CH₃⁸⁺ as a butterfly: a lower bound from the local energy of a combination of Slater functions

An electron moves around these fixed nuclei, with positions (x, y, z) in bohr:
  1: charge 6 at (0, 0.003, −0.001)
  2: charge 1 at (0, −0.277, −0.001)
  3: charge 1 at (0.21, −0.137, 0.125)
  4: charge 1 at (−0.21, −0.137, 0.125)
E is the ground-state energy. In atomic units, without the constant repulsion between the nuclei, H = −∇²/2 + V, where V is the sum over the nuclei of −(charge)/(distance from the nucleus). Write Δ for ∇².
A variational calculation with many Gaussians gives E ≈ −28.141 (computed). The task is to prove a lower bound without a basis set.

Terms that are alike share a coefficient, and are written as sums:
  Σ is over all the nuclei
  Σ_A is over nucleus 1
  Σ_B is over nucleus 2
  Σ_C is over nuclei 3 and 4
  Σ_K is over the pair (1, 2), 0.28 apart
  Σ_L is over the pairs (1, 3) and (1, 4), 0.28 apart
  Σ_M is over the pairs (2, 3) and (2, 4), 0.28 apart
Inside a sum, a is the electron's distance from the first nucleus and b from the second. So |∇a| = 1 and Δa = 2/a, and c = ∇a·∇b is the cosine of the angle between the directions to the two nuclei. Also r² = x² + y² + z².

For a positive function P, which may have cusps but no kink across a surface, the local energy of φ = P is
  W = Hφ/φ = V − ΔP/(2P).
For any state ψ, integration by parts gives ⟨ψ|H − W|ψ⟩ = ∫|∇ψ − ψ∇φ/φ|²/2 ≥ 0, so E ≥ inf W (Barta's inequality). If P is a linear combination of fixed functions, W ≥ a given bound is one linear constraint on the coefficients for each point, so the best bound comes from linear programs, and needs no integrals. Only a few constraints are active. Adding a multiple of f to P changes W at the rate ((V − W)f − Δf/2)/P. The sum of these rates, weighted by the active constraints' Lagrange multipliers, is the rate at which the best bound starts to change, so it gives the coefficient's sign. The exception is an f that outgrows P far away, as a negative coefficient would then make P negative. Limits are for ε → 0⁺. Where W diverges, the constraint is that its leading coefficient is not negative, and the rates are those of that coefficient. The rates use the printed coefficients. Multipliers and optimized values are only computed. The multipliers add up to 1, apart from those where W diverges, and negligible ones are left out. “Proved” means that P > 0 and W ≥ the bound were verified for all configurations by interval arithmetic on boxes, with 1/r as a coordinate far away, and with each pole bounded through its coefficient. Proved bounds are rounded down, and the gaps and their percentages come from the bounds and E as printed.

Far away, W tends to −k²/2 if P falls off as exp(−kr), so the bound can only approach E if k ≤ √(−2E) ≈ 7.50. Start with equal orbitals on all the nuclei, P = Σ(exp(−6.7a)). At a nucleus, W has a pole with coefficient 6.7/P minus the charge. For one nucleus of each kind:
  nucleus 1: P ≈ 1.455, coefficient −1.395
  nucleus 2: P ≈ 1.455, coefficient 3.605
  nucleus 3: P ≈ 1.362, coefficient 3.919
A negative pole leaves W unbounded below, so this gives no bound.

Each new term comes from a scan of simple ones, with exponents and constants sized from the variational calculation. Every candidate in turn is added, with all the coefficients roughly optimized, and is set aside if that fails or makes them very large. One of the rest is picked by how close its bound comes to the computed E, with a penalty for a long formula. The other candidates shown are sampled afterwards, favouring those that gain, but leaving out any that beat it or nearly tie. Pairs of the candidates shown are tried too, though some may be skipped. A pair is kept only if it looks clearly better than those tried that include the term picked and have no tiny coefficient. The search also tries dropping a term that it added earlier. These tries are reported only when they are adopted.

Round 1. About 130 candidates are tried for a term βf, including these:
  f = Σ_K(b exp(−6.7a)), Δf = Σ_K((2/b − 13.4b/a + 44.89b − 13.4c) exp(−6.7a)). It outgrows P far away, so β ≥ 0.
  f = Σ_L(exp(−6.7a)/(0.5 + b)), Δf = Σ_L((−13.4/(a(0.5 + b)) + 44.89/(0.5 + b) − 2/(b(0.5 + b)²) + 13.4c/(0.5 + b)² + 2/(0.5 + b)³) exp(−6.7a)).
  f = Σ_A(a² exp(−20a)), Δf = Σ_A((6 − 120a + 400a²) exp(−20a)).
  f = Σ_A(a² exp(−10a)), Δf = Σ_A((6 − 60a + 100a²) exp(−10a)).
  f = Σ_K(ab exp(−5a − 5b)), Δf = Σ_K((2a/b + 2b/a − 10a(2 + c) − 10b(2 + c) + 2c + 50ab(1 + c)) exp(−5a − 5b)).
  f = Σ_M(exp(−3.35a − 3.35b)/(a + b)), Δf = Σ_M((−6.7/(a(a + b)) − 6.7/(b(a + b)) + 22.445(1 + c)/(a + b) − 2/(a(a + b)²) − 2/(b(a + b)²) + 13.4(1 + c)/(a + b)² + 4(1 + c)/(a + b)³) exp(−3.35a − 3.35b)).
With all the coefficients optimized again:
  f | best β | bound
  Σ_K(b exp(−6.7a)) | 10 | −71
  Σ_L(exp(−6.7a)/(0.5 + b)) | 3.6 | −33
  Σ_A(a² exp(−20a)) | no bound
  Σ_A(a² exp(−10a)) | no bound
  Σ_K(ab exp(−5a − 5b)) | −36 | −47
  Σ_M(exp(−3.35a − 3.35b)/(a + b)) | no bound
Keep Σ_L(exp(−6.7a)/(0.5 + b)), so that P = Σ(exp(−6.7a)) + β Σ_L(exp(−6.7a)/(0.5 + b)).
With β = 4, E ≥ −32.8 is proved, which leaves a gap of 4.7 to the computed E.
At the optimum, the active constraint is:
  (1) (0, −0.16, −0.08), 0.14 from nucleus 2: multiplier 1

Round 2. About 130 candidates are tried for a term γf, including these:
  f = Σ_L(exp(−6.7a)/(0.2 + b)), Δf = Σ_L((−13.4/(a(0.2 + b)) + 44.89/(0.2 + b) − 2/(b(0.2 + b)²) + 13.4c/(0.2 + b)² + 2/(0.2 + b)³) exp(−6.7a)).
  f = Σ_L(exp(−6.7b)/(0.2 + a)), Δf = Σ_L((−13.4/(b(0.2 + a)) + 44.89/(0.2 + a) − 2/(a(0.2 + a)²) + 13.4c/(0.2 + a)² + 2/(0.2 + a)³) exp(−6.7b)).
  f = Σ_B(a² exp(−6.7a)), Δf = Σ_B((6 − 40.2a + 44.89a²) exp(−6.7a)). It outgrows P far away, so γ ≥ 0.
  f = Σ_K(exp(−5.36a − 1.34b)), Δf = Σ_K((−10.72/a − 2.68/b + 1.7956(17 + 8c)) exp(−5.36a − 1.34b)).
  f = Σ_M(b exp(−6.7a)), Δf = Σ_M((2/b − 13.4b/a + 44.89b − 13.4c) exp(−6.7a)). It outgrows P far away, so γ ≥ 0.
  f = Σ_L(b exp(−6.7a)), Δf = Σ_L((2/b − 13.4b/a + 44.89b − 13.4c) exp(−6.7a)). It outgrows P far away, so γ ≥ 0.
With all the coefficients optimized again:
  f | rate at (1) | best γ | bound
  Σ_L(exp(−6.7a)/(0.2 + b)) | −0.60 | −1.8 | −32.2
  Σ_L(exp(−6.7b)/(0.2 + a)) | −2.4 | −0.41 | −31.4
  Σ_B(a² exp(−6.7a)) | −0.088 | no gain (meaning under about 1% of what is left to gain)
  Σ_K(exp(−5.36a − 1.34b)) | 1.0 | 20 | −30.5
  Σ_M(b exp(−6.7a)) | 0.38 | 1.2 | −32.6
  Σ_L(b exp(−6.7a)) | −0.12 | no gain
Keep Σ_K(exp(−5.36a − 1.34b)), so that P = Σ(exp(−6.7a)) + β Σ_L(exp(−6.7a)/(0.5 + b)) + γ Σ_K(exp(−5.36a − 1.34b)).
With γ = 20 and β = 9, E ≥ −30.6 is proved, which leaves a gap of 2.5.
At the optimum, the active constraints are:
  (1) (0, 0.12, −0.04), 0.12 from nucleus 1: multiplier 0.66
  (2) (0.05, −0.23, 0.24), 0.22 from nucleus 3: multiplier 0.34

Round 3. About 130 candidates are tried for a term δf, including these:
  f = Σ_C(exp(−6.7a)/(0.5 + a)), Δf = Σ_C((−13.4/(a(0.5 + a)) + 44.89/(0.5 + a) − 2/(a(0.5 + a)²) + 13.4/(0.5 + a)² + 2/(0.5 + a)³) exp(−6.7a)).
  f = Σ_L(exp(−6.7a)/(0.2 + b)).
  f = Σ_C(exp(−6.7a)/(0.2 + a)), Δf = Σ_C((−13.4/(a(0.2 + a)) + 44.89/(0.2 + a) − 2/(a(0.2 + a)²) + 13.4/(0.2 + a)² + 2/(0.2 + a)³) exp(−6.7a)).
  f = Σ_K((a − b) exp(−6.7a)), Δf = Σ_K((2/a − 13.4(a − b)/a − 2/b + 13.4(c − 1) + 44.89(a − b)) exp(−6.7a)).
  f = Σ_M(exp(−3.35a − 6.7b)), Δf = Σ_M((−6.7/a − 13.4/b + 11.2225(5 + 4c)) exp(−3.35a − 6.7b)).
With all the coefficients optimized again:
  f | rates at (1), (2) | weighted sum | best δ | bound
  Σ_C(exp(−6.7a)/(0.5 + a)) | −0.44, 0.092 | −0.26 | −0.32 | −30.38
  Σ_L(exp(−6.7a)/(0.2 + b)) | −0.18, −0.54 | −0.30 | −1.3 | −29.76
  Σ_C(exp(−6.7a)/(0.2 + a)) | −0.75, −0.67 | −0.72 | −0.080 | −30.43
  Σ_K((a − b) exp(−6.7a)) | −0.20, 0.069 | −0.11 | −5.8 | −29.98
  Σ_M(exp(−3.35a − 6.7b)) | −0.12, 0.17 | −0.021 | no gain
Keep Σ_L(exp(−6.7a)/(0.2 + b)), so that P = Σ(exp(−6.7a)) + β Σ_L(exp(−6.7a)/(0.5 + b)) + γ Σ_K(exp(−5.36a − 1.34b)) + δ Σ_L(exp(−6.7a)/(0.2 + b)).
With δ = −1.3, γ = 7 and β = 6.3, E ≥ −29.79 is proved, which leaves a gap of 1.6.
At the optimum, the active constraints are:
  (1) (0, −0.15, 0.21), 0.23 from nuclei 3 and 4: multiplier 0.9
  (2) (0.14, −0.11, 0.09), 0.083 from nucleus 3: multiplier 0.1

Round 4. So far k = 6.7. Try other values in P = Σ(exp(−ka)) + β Σ_L(exp(−ka)/(0.5 + b)) + γ Σ_K(exp(−0.8ka − 0.2kb)) + δ Σ_L(exp(−ka)/(0.2 + b)), optimizing the coefficients for each:
  k = 5.4: no bound
  k = 6: no bound
  k = 6.5: −29.66
  k = 6.7: −29.76
  k = 7: −30.33
  k = 7.5: −31.81
Keep k = 6.5, so that P = Σ(exp(−6.5a)) + β Σ_L(exp(−6.5a)/(0.5 + b)) + γ Σ_K(exp(−5.2a − 1.3b)) + δ Σ_L(exp(−6.5a)/(0.2 + b)).
With δ = −1.6, γ = 6 and β = 8.2, E ≥ −29.69 is proved, which leaves a gap of 1.5.
At the optimum, the active constraints are:
  (1) (0, −0.19, 0.16), 0.18 from nucleus 2: multiplier 0.57
  (2) (0, 0.07, −0.05), 0.083 from nucleus 1: multiplier 0.36
  (3) (0.15, −0.12, 0.1), 0.067 from nucleus 3: multiplier 0.07

Round 5. About 130 candidates are tried for a term ηf, including these:
  f = Σ_M(exp(−3.25a − 6.5b)), Δf = Σ_M((−6.5/a − 13/b + 10.5625(5 + 4c)) exp(−3.25a − 6.5b)).
  f = Σ_L((b² − a²) exp(−10b)), Δf = Σ_L((20a²/b − 60b − 100a² + 40ac + 100b²) exp(−10b)).
  f = Σ_M(b² exp(−6.5a)), Δf = Σ_M((6 − 13b²/a + 42.25b² − 26bc) exp(−6.5a)). It outgrows P far away, so η ≥ 0.
  f = Σ_M(exp(−6.5a)/(0.2 + b)), Δf = Σ_M((−13/(a(0.2 + b)) + 42.25/(0.2 + b) − 2/(b(0.2 + b)²) + 13c/(0.2 + b)² + 2/(0.2 + b)³) exp(−6.5a)).
  f = Σ_C(exp(−6.5a)), Δf = Σ_C((42.25 − 13/a) exp(−6.5a)).
With all the coefficients optimized again:
  f | rates at (1), (2), (3) | weighted sum | best η | bound
  Σ_M(exp(−3.25a − 6.5b)) | 0.59, −0.39, 3.4 | 0.43 | 1.6 | −29.37
  Σ_L((b² − a²) exp(−10b)) | 0.13, −0.014, 0.17 | 0.081 | 1.2 | −29.57
  Σ_M(b² exp(−6.5a)) | −0.31, −0.12, −0.18 | −0.23 | no gain
  Σ_M(exp(−6.5a)/(0.2 + b)) | 2.9, −2.0, 4.1 | 1.2 | 0.11 | −29.60
  Σ_C(exp(−6.5a)) | −0.0255, −1.02, 5.41 | −0.0030 | no gain
Keep Σ_M(exp(−3.25a − 6.5b)), so that P = Σ(exp(−6.5a)) + β Σ_L(exp(−6.5a)/(0.5 + b)) + γ Σ_K(exp(−5.2a − 1.3b)) + δ Σ_L(exp(−6.5a)/(0.2 + b)) + η Σ_M(exp(−3.25a − 6.5b)).
With η = 2, δ = −3, γ = 7 and β = 13, E ≥ −29.39 is proved, which leaves a gap of 1.2.
At the optimum, the active constraints are:
  (1) (0, −0.12, 0.25), 0.24 from nuclei 3 and 4: multiplier 0.63
  (2) (0, 0.08, −0.08), 0.11 from nucleus 1: multiplier 0.25
  (3) (0.15, −0.08, 0.09), 0.090 from nucleus 3: multiplier 0.12

Round 6. About 120 candidates are tried for a term ζf, including these:
  f = Σ_C(a³ exp(−6.5a)), Δf = Σ_C((12a − 52a² + 42.25a³) exp(−6.5a)). It outgrows P far away, so ζ ≥ 0.
  f = Σ_A(a exp(−20a)), Δf = Σ_A((2/a − 80 + 400a) exp(−20a)).
  f = Σ_K(exp(−3.25a − 6.5b)), Δf = Σ_K((−6.5/a − 13/b + 10.5625(5 + 4c)) exp(−3.25a − 6.5b)).
  f = Σ_A(a exp(−10a)), Δf = Σ_A((2/a − 40 + 100a) exp(−10a)).
  f = Σ_L((a + b)² exp(−3.25a − 3.25b)), Δf = Σ_L((4(a + b)/a − 6.5(a + b)²/a + 4(a + b)/b − 6.5(a + b)²/b + 4(1 + c) − 26(1 + c)(a + b) + 21.125(1 + c)(a + b)²) exp(−3.25a − 3.25b)). It outgrows P far away, so ζ ≥ 0.
  f = Σ_L(exp(−3.25a − 6.5b)), Δf = Σ_L((−6.5/a − 13/b + 10.5625(5 + 4c)) exp(−3.25a − 6.5b)).
With all the coefficients optimized again:
  f | rates at (1), (2), (3) | weighted sum | best ζ | bound
  Σ_C(a³ exp(−6.5a)) | −0.020, −0.020, −0.028 | −0.021 | no gain
  Σ_A(a exp(−20a)) | −0.0136, 0.0447, −0.0166 | 0.00062 | no gain
  Σ_K(exp(−3.25a − 6.5b)) | −0.080, −0.15, −0.10 | −0.10 | −0.34 | −29.35
  Σ_A(a exp(−10a)) | 0.016, 0.045, 0.021 | 0.024 | 2.0 | −29.33
  Σ_L((a + b)² exp(−3.25a − 3.25b)) | 0.035, −0.23, −0.33 | −0.075 | no gain
  Σ_L(exp(−3.25a − 6.5b)) | −0.027, −0.30, 1.9 | 0.14 | 2.5 | −29.27
Keep Σ_L(exp(−3.25a − 6.5b)), so that P = Σ(exp(−6.5a)) + β Σ_L(exp(−6.5a)/(0.5 + b)) + γ Σ_K(exp(−5.2a − 1.3b)) + δ Σ_L(exp(−6.5a)/(0.2 + b)) + η Σ_M(exp(−3.25a − 6.5b)) + ζ Σ_L(exp(−3.25a − 6.5b)).
With ζ = 3, η = 1, δ = −5, γ = 8.4 and β = 17.2, E ≥ −29.29 is proved, which leaves a gap of 1.1.
At the optimum, the active constraints are:
  (1) (0, 0.08, −0.06), 0.097 from nucleus 1: multiplier 0.58
  (2) (0, −0.21, −0.11), 0.13 from nucleus 2: multiplier 0.31
  (3) (0.15, −0.09, 0.09), 0.084 from nucleus 3: multiplier 0.11

Round 7. About 120 candidates are tried for a term κf, including these:
  f = Σ_L(exp(−6.5b)/(0.2 + a)), Δf = Σ_L((−13/(b(0.2 + a)) + 42.25/(0.2 + a) − 2/(a(0.2 + a)²) + 13c/(0.2 + a)² + 2/(0.2 + a)³) exp(−6.5b)).
  f = Σ_L(exp(−5.2a − 1.3b)), Δf = Σ_L((−10.4/a − 2.6/b + 1.69(17 + 8c)) exp(−5.2a − 1.3b)).
  f = Σ_L((a + b) exp(−3.25a − 3.25b)), Δf = Σ_L((2/a − 6.5(a + b)/a + 2/b − 6.5(a + b)/b − 13(1 + c) + 21.125(1 + c)(a + b)) exp(−3.25a − 3.25b)). It outgrows P far away, so κ ≥ 0.
  f = Σ_M(exp(−1.3a − 5.2b)), Δf = Σ_M((−2.6/a − 10.4/b + 1.69(17 + 8c)) exp(−1.3a − 5.2b)).
  f = Σ_L((a² − b²) exp(−10a)), Δf = Σ_L((−60a + 20b²/a + 100a² − 100b² + 40bc) exp(−10a)).
With all the coefficients optimized again:
  f | rates at (1), (2), (3) | weighted sum | best κ | bound
  Σ_L(exp(−6.5b)/(0.2 + a)) | −1.6, −0.97, 7.3 | −0.43 | −0.38 | −29.19
  Σ_L(exp(−5.2a − 1.3b)) | −0.16, −0.092, 0.25 | −0.094 | −0.86 | −29.22
  Σ_L((a + b) exp(−3.25a − 3.25b)) | −0.26, 0.053, −0.31 | −0.17 | no gain
  Σ_M(exp(−1.3a − 5.2b)) | −0.51, −0.050, 1.3 | −0.17 | −0.20 | −29.25
  Σ_L((a² − b²) exp(−10a)) | −0.24, 0.049, 0.077 | −0.12 | −2.9 | −29.09
Keep Σ_L((a² − b²) exp(−10a)), so that P = Σ(exp(−6.5a)) + β Σ_L(exp(−6.5a)/(0.5 + b)) + γ Σ_K(exp(−5.2a − 1.3b)) + δ Σ_L(exp(−6.5a)/(0.2 + b)) + η Σ_M(exp(−3.25a − 6.5b)) + ζ Σ_L(exp(−3.25a − 6.5b)) + κ Σ_L((a² − b²) exp(−10a)).
With κ = −3, ζ = 4, η = 0.8, δ = −5, γ = 10 and β = 16.3, E ≥ −29.11 is proved, which leaves a gap of 0.97.

In all, P = Σ(exp(−6.5a)) + 16.3 Σ_L(exp(−6.5a)/(0.5 + b)) + 10 Σ_K(exp(−5.2a − 1.3b)) − 5 Σ_L(exp(−6.5a)/(0.2 + b)) + 0.8 Σ_M(exp(−3.25a − 6.5b)) + 4 Σ_L(exp(−3.25a − 6.5b)) − 3 Σ_L((a² − b²) exp(−10a))
gives E ≥ −29.11. The gap is 3.4% of the binding energy, −E.